Which excitation classes a density-matrix bound needs: performic acid (HOOCHO) with its O1–O2–C–O3 dihedral at 90°, (6e, 6o)

The model geometry is planar Cs, with these bond lengths in Å: O1–O2 1.40; C–O2 1.32; C–O3 1.20; O1–H1 0.99; C–H2 1.10. Angles: O1–O2–C 113°, O3–C–O2 125°, H2–C–O2 108°, H1–O1–O2 103°. Dihedrals: O1–O2–C–O3 0°, H1–O1–O2–C 0°. From there the two halves turn rigidly about C–O2, until the dihedral O1–O2–C–O3 is 90°. H is the Coulomb Hamiltonian of 6 electrons in the 6 natural orbitals of a singlet CASSCF/cc-pVDZ solution, with 13 inner orbitals kept full. This finite model is defined by its integrals in double precision, and its lower bounds say nothing about the continuum.

Orbitals (main atomic weights):
1: σ(C–O2); O2 2p 59%, C 2p 22%
2: σ(O1–H1); O1 2p 62%, H1 1s 29%
3: π(C–O3); O3 2p 62%, C 2p 35%
4: π*(C–O3); C 2p 57%, O3 2p 36%
5: σ*(O1–H1); H1 1s 60%, O1 2p 23%
6: σ*(C–O2); C 2p 32%, O2 2p 21%, C 2s 21%, non-valence 10%

The determinant Φ with occupations |222000⟩ lies at −263.4929 hartree. E is H's lowest singlet eigenvalue, in millihartree (mEh) from there, and −E will be called the correlation energy. If operators are sorted by whether each index is filled or empty in Φ, which classes tighten the lower bound?

Energy bounds are rounded outwards (lower ones down, upper ones up). The gaps and percentages that follow come from the printed numbers.

⟨H⟩ is linear in the one- and two-electron density matrices (the moments), so its minimum under conditions that every state obeys is a lower bound, here certified in interval arithmetic. The minimizing moments are called the optimum. With annihilators a, occupations n = a†a and their total N, ⟨B†B⟩ ≥ 0 for any linear combination B of monomials aa (D), a†a† (Q) or a†a (G). For aaa (T1) or a†aa (T2), the three-electron terms cancel in ⟨B†B + BB†⟩ ≥ 0. The moments are spin-invariant, and obey the sum rules ⟨X(N − 6)⟩ = ⟨XS_z⟩ = 0 for X = 1 or a†a.

Full CI (175 singlet functions) gives a state Ψ with the leading weights |222000⟩ 0.942, |220200⟩ 0.038, |202020⟩ 0.010, |022002⟩ 0.0062, |112002⟩ 0.00084, |112020⟩ 0.00056 and occupations 1.985, 1.977, 1.922, 0.078, 0.023, 0.016. Ψ proves E ≤ −78.6157 and is numerically exact, so a lower bound's gap to that is its own slack. DQG gives E ≥ −79.939 in 0.09 s, a gap of 1.3233 mEh, or 1.7% of the correlation energy.

Write o for an annihilator on the filled orbitals 1, 2 and 3, and v for one on the empty 4, 5 and 6. The column Φ has ⟨B†B⟩, or ⟨B†B + BB†⟩, in Φ for a monomial B on distinct spin orbitals. Moments are uncertified. Barring one class of monomials from the B of DQG gives:
class | monomials | Φ | E ≥ without it | factor on the gap
oo (D) | C(6,2) = 15 | 1 | −80.83 | ×1.67
ov (D) | 6×6 = 36 | 0 | −80.264 | ×1.25
vv (D) | C(6,2) = 15 | 0 | −80.87 | ×1.70
o†o† (Q) | C(6,2) = 15 | 0 | −80.344 | ×1.31
o†v† (Q) | 6×6 = 36 | 0 | −80.108 | ×1.13
v†v† (Q) | C(6,2) = 15 | 1 | −80.291 | ×1.27
o†o (G) | 6×6 = 36 | 0 | −90.86 | ×9.25
o†v (G) | 6×6 = 36 | 0 | −110.0 | ×23.7
v†o (G) | 6×6 = 36 | 1 | −108.9 | ×22.9
v†v (G) | 6×6 = 36 | 0 | −92.24 | ×10.3

Without vv, the optimum violates D, for example on orbitals 3 [π(C–O3)], 4 [π*(C–O3)] and 6 [σ*(C–O2)]. Take B₁ = a₃↓a₃↑, B₂ = a₄↓a₄↑ and B₃ = a₆↓a₆↑.
rounded mean of | Ψ | optimum
B₁†B₁ = n₃↑n₃↓ | 0.961 | 0.960
B₂†B₂ = n₄↑n₄↓ | 0.039 | 0.040
B₃†B₃ = n₆↑n₆↓ | 0.007 | 0.008
B₁†B₂ = a†₃↑a†₃↓a₄↓a₄↑ | −0.192 | −0.195
B₁†B₃ = a†₃↑a†₃↓a₆↓a₆↑ | −0.002 | −0.020
B₂†B₃ = a†₄↑a†₄↓a₆↓a₆↑ | 0.001 | −0.010
For B = B₁ + 4B₂ + 3B₃, the last column gives ⟨B†B⟩ = 0.960 + 16×0.040 + 9×0.008 − 8×0.195 − 6×0.020 − 24×0.010 = −0.248, against 0.124 in Ψ.

Without o†o†, the optimum violates Q, for example on orbitals 1 [σ(C–O2)], 3 [π(C–O3)] and 4 [π*(C–O3)]. Take B₁ = a†₄↑a†₄↓, B₂ = a†₃↑a†₃↓ and B₃ = a†₁↑a†₁↓.
rounded mean of | Ψ | optimum
B₁†B₁ = (1−n₄↑)(1−n₄↓) = 1 − n₄↑ − n₄↓ + n₄↑n₄↓ | 0.960 | 0.960
B₂†B₂ = (1−n₃↑)(1−n₃↓) = 1 − n₃↑ − n₃↓ + n₃↑n₃↓ | 0.039 | 0.039
B₃†B₃ = (1−n₁↑)(1−n₁↓) = 1 − n₁↑ − n₁↓ + n₁↑n₁↓ | 0.007 | 0.007
B₁†B₂ = a₄↓a₄↑a†₃↑a†₃↓ = a†₃↑a†₃↓a₄↓a₄↑ | −0.192 | −0.193
B₁†B₃ = a₄↓a₄↑a†₁↑a†₁↓ = a†₁↑a†₁↓a₄↓a₄↑ | −0.005 | −0.025
B₂†B₃ = a₃↓a₃↑a†₁↑a†₁↓ = a†₁↑a†₁↓a₃↓a₃↑ | 0.001 | −0.004
For B = B₁ + 4B₂ + 3B₃, the last column gives ⟨B†B⟩ = 0.960 + 16×0.039 + 9×0.007 − 8×0.193 − 6×0.025 − 24×0.004 = −0.143, against 0.105 in Ψ.

Without o†v, the optimum violates G, for example on orbitals 2 [σ(O1–H1)], 3 [π(C–O3)], 4 [π*(C–O3)] and 5 [σ*(O1–H1)]. Take B₁ = a†₄↓a₃↓, B₂ = a†₃↑a₄↑ and B₃ = a†₂↑a₅↑.
rounded mean of | Ψ | optimum
B₁†B₁ = n₃↓(1−n₄↓) = n₃↓ − n₃↓n₄↓ | 0.961 | 0.960
B₂†B₂ = (1−n₃↑)n₄↑ = n₄↑ − n₃↑n₄↑ | 0.039 | 0.040
B₃†B₃ = (1−n₂↑)n₅↑ = n₅↑ − n₂↑n₅↑ | 0.011 | 0.020
B₁†B₂ = a†₃↓a₄↓a†₃↑a₄↑ = a†₃↑a†₃↓a₄↓a₄↑ | −0.192 | −0.195
B₁†B₃ = a†₃↓a₄↓a†₂↑a₅↑ = −a†₂↑a†₃↓a₅↑a₄↓ | −0.003 | −0.121
B₂†B₃ = a†₄↑a₃↑a†₂↑a₅↑ = −a†₂↑a†₄↑a₅↑a₃↑ | 0.001 | −0.002
For B = B₁ + 3B₂ + 3B₃, the last column gives ⟨B†B⟩ = 0.960 + 9×0.040 + 9×0.020 − 6×0.195 − 6×0.121 − 18×0.002 = −0.432, against 0.259 in Ψ.

Now add one three-index class to DQG. An eigenvalue is the least value of a condition's mean square over B with coefficients of norm 1, here at the DQG optimum (– if above −10⁻⁵).
class | monomials | Φ | eigenvalue | E ≥ | gap closed
ooo (T1) | C(6,3) = 20 | 1 | – | −79.939 | 0%
oov (T1) | C(6,2)×6 = 90 | 0 | −0.0016 | −79.034 | 68%
ovv (T1) | 6×C(6,2) = 90 | 0 | −0.0022 | −79.112 | 62%
vvv (T1) | C(6,3) = 20 | 1 | – | −79.939 | 0%
o†oo (T2) | 6×C(6,2) = 90 | 0 | −0.00059 | −79.932 | 0.5%
o†ov (T2) | 6×6×6 = 216 | 0 | −0.0022 | −79.049 | 67%
o†vv (T2) | 6×C(6,2) = 90 | 1 | – | −79.939 | 0%
v†oo (T2) | 6×C(6,2) = 90 | 1 | – | −79.939 | 0%
v†ov (T2) | 6×6×6 = 216 | 0 | −0.0018 | −79.152 | 59%
v†vv (T2) | 6×C(6,2) = 90 | 0 | −0.00047 | −79.927 | 0.9%

Within oov, the DQG optimum violates T1, for example on orbitals 1 [σ(C–O2)], 2 [σ(O1–H1)], 3 [π(C–O3)] and 5 [σ*(O1–H1)]. Take B₁ = a₅↑a₃↓a₁↑ and B₂ = a₅↑a₃↓a₂↑ (braces are anticommutators).
rounded mean of | Ψ | DQG
{B₁†, B₁} = n₁↑n₃↓n₅↑ + (1−n₁↑)(1−n₃↓)(1−n₅↑) = 1 − n₁↑ − n₃↓ − n₅↑ + n₁↑n₃↓ + n₁↑n₅↑ + n₃↓n₅↑ | 0.0110 | 0.0110
{B₂†, B₂} = n₂↑n₃↓n₅↑ + (1−n₂↑)(1−n₃↓)(1−n₅↑) | 0.0004 | −0.0001
{B₁†, B₂} = [n₃↓n₅↑ − (1−n₃↓)(1−n₅↑)]a†₁↑a₂↑ = −(1 − n₃↓ − n₅↑)a†₁↑a₂↑ | 0.0019 | 0.0023
The last column's −0.0001 for B₂ is already impossible, and the cross term makes it worse. For B = B₁ − 3B₂, ⟨B†B + BB†⟩ = 0.0110 − 9×0.0001 − 6×0.0023 = −0.0037, against 0.0032 in Ψ. Alone, this 2×2 block gives E ≥ −79.902, closing 2.8% of the gap.

Two classes in the same B also bring their cross terms. The best six of the 21 pairs within T1 or T2:
pair | their separate shares | E ≥ | gap closed
ooo with ovv | 0% and 62% | −78.877 | 80%
o†vv with v†ov | 0% and 59% | −78.892 | 79%
o†ov with v†vv | 67% and 0.9% | −78.899 | 79%
oov with vvv | 68% and 0% | −78.901 | 78%
oov with ovv | 68% and 62% | −78.902 | 78%
o†oo with v†ov | 0.5% and 59% | −78.902 | 78%

Across ooo and ovv, the DQG optimum violates T1, for example on orbitals 1 [σ(C–O2)], 3 [π(C–O3)], 4 [π*(C–O3)] and 6 [σ*(C–O2)]. Take B₁ = a₃↑a₁↓a₁↑ and B₂ = a₆↑a₄↓a₁↑.
rounded mean of | Ψ | DQG
{B₁†, B₁} = n₁↑n₁↓n₃↑ + (1−n₁↑)(1−n₁↓)(1−n₃↑) = 1 − n₁↑ − n₁↓ − n₃↑ + n₁↑n₁↓ + n₁↑n₃↑ + n₁↓n₃↑ | 0.9531 | 0.9562
{B₂†, B₂} = n₁↑n₄↓n₆↑ + (1−n₁↑)(1−n₄↓)(1−n₆↑) | 0.0006 | −0.0001
{B₁†, B₂} = [n₁↑ + (1−n₁↑)]a†₁↓a†₃↑a₆↑a₄↓ = a†₁↓a†₃↑a₆↑a₄↓ | 0.0096 | 0.0188
The last column's −0.0001 for B₂ is already impossible, and the cross term makes it worse. For B = B₁ − 30B₂, ⟨B†B + BB†⟩ = 0.9562 − 900×0.0001 − 60×0.0188 = −0.2618, against 0.9171 in Ψ. Alone, this 2×2 block gives E ≥ −79.927, closing 0.9% of the gap.

Across o†vv and v†ov, the DQG optimum violates T2, for example on orbitals 1 [σ(C–O2)], 3 [π(C–O3)], 4 [π*(C–O3)] and 6 [σ*(C–O2)]. Take B₁ = a†₁↑a₆↑a₄↑ and B₂ = a†₆↓a₆↑a₃↓.
rounded mean of | Ψ | DQG
{B₁†, B₁} = (1−n₁↑)n₄↑n₆↑ + n₁↑(1−n₄↑)(1−n₆↑) = n₁↑ − n₁↑n₄↑ − n₁↑n₆↑ + n₄↑n₆↑ | 0.95328 | 0.95512
{B₂†, B₂} = n₃↓n₆↑(1−n₆↓) + (1−n₃↓)(1−n₆↑)n₆↓ | 0.00034 | 0.00006
{B₁†, B₂} = [n₆↑ + (1−n₆↑)]a†₄↑a†₆↓a₃↓a₁↑ = a†₄↑a†₆↓a₃↓a₁↑ | 0.00956 | 0.01878
In the last column the cross term's size exceeds the Cauchy–Schwarz limit √(0.95512×0.00006) = 0.00757. For B = B₁ − 33B₂, ⟨B†B + BB†⟩ = 0.95512 + 1089×0.00006 − 66×0.01878 = −0.21902, against 0.69258 in Ψ. Alone, this 2×2 block gives E ≥ −79.901, closing 2.9% of the gap.

From the best pair, classes are added according to the eigenvalue that they expose at the last optimum.
added | eigenvalue | spin-adapted operators | E ≥ | gap over −E | DQG gap closed | seconds
ooo, ovv | −0.0025 | 45 | −78.877 | 0.33% | 80% | 0.1
oov | −0.00070 | 81 | −78.7702 | 0.20% | 88% | 0.2
vvv | −0.00008 | 90 | −78.7355 | 0.15% | 91% | 0.2
o†ov | −0.00003 | 171 | −78.7340 | 0.15% | 91% | 0.2
v†oo, v†vv | −0.00053 | 243 | −78.6820 | 0.084% | 95% | 0.3
v†ov | −0.00006 | 324 | −78.6441 | 0.036% | 98% | 0.7
o†vv | −0.00001 | 360 | −78.6351 | 0.025% | 99% | 0.9
o†oo | −0.00001 | 396 | −78.6212 | 0.0070% | 99.6% | 1.1

With 11% of the operators, ooo and ovv bring 81% of what all of T1 and T2 bring.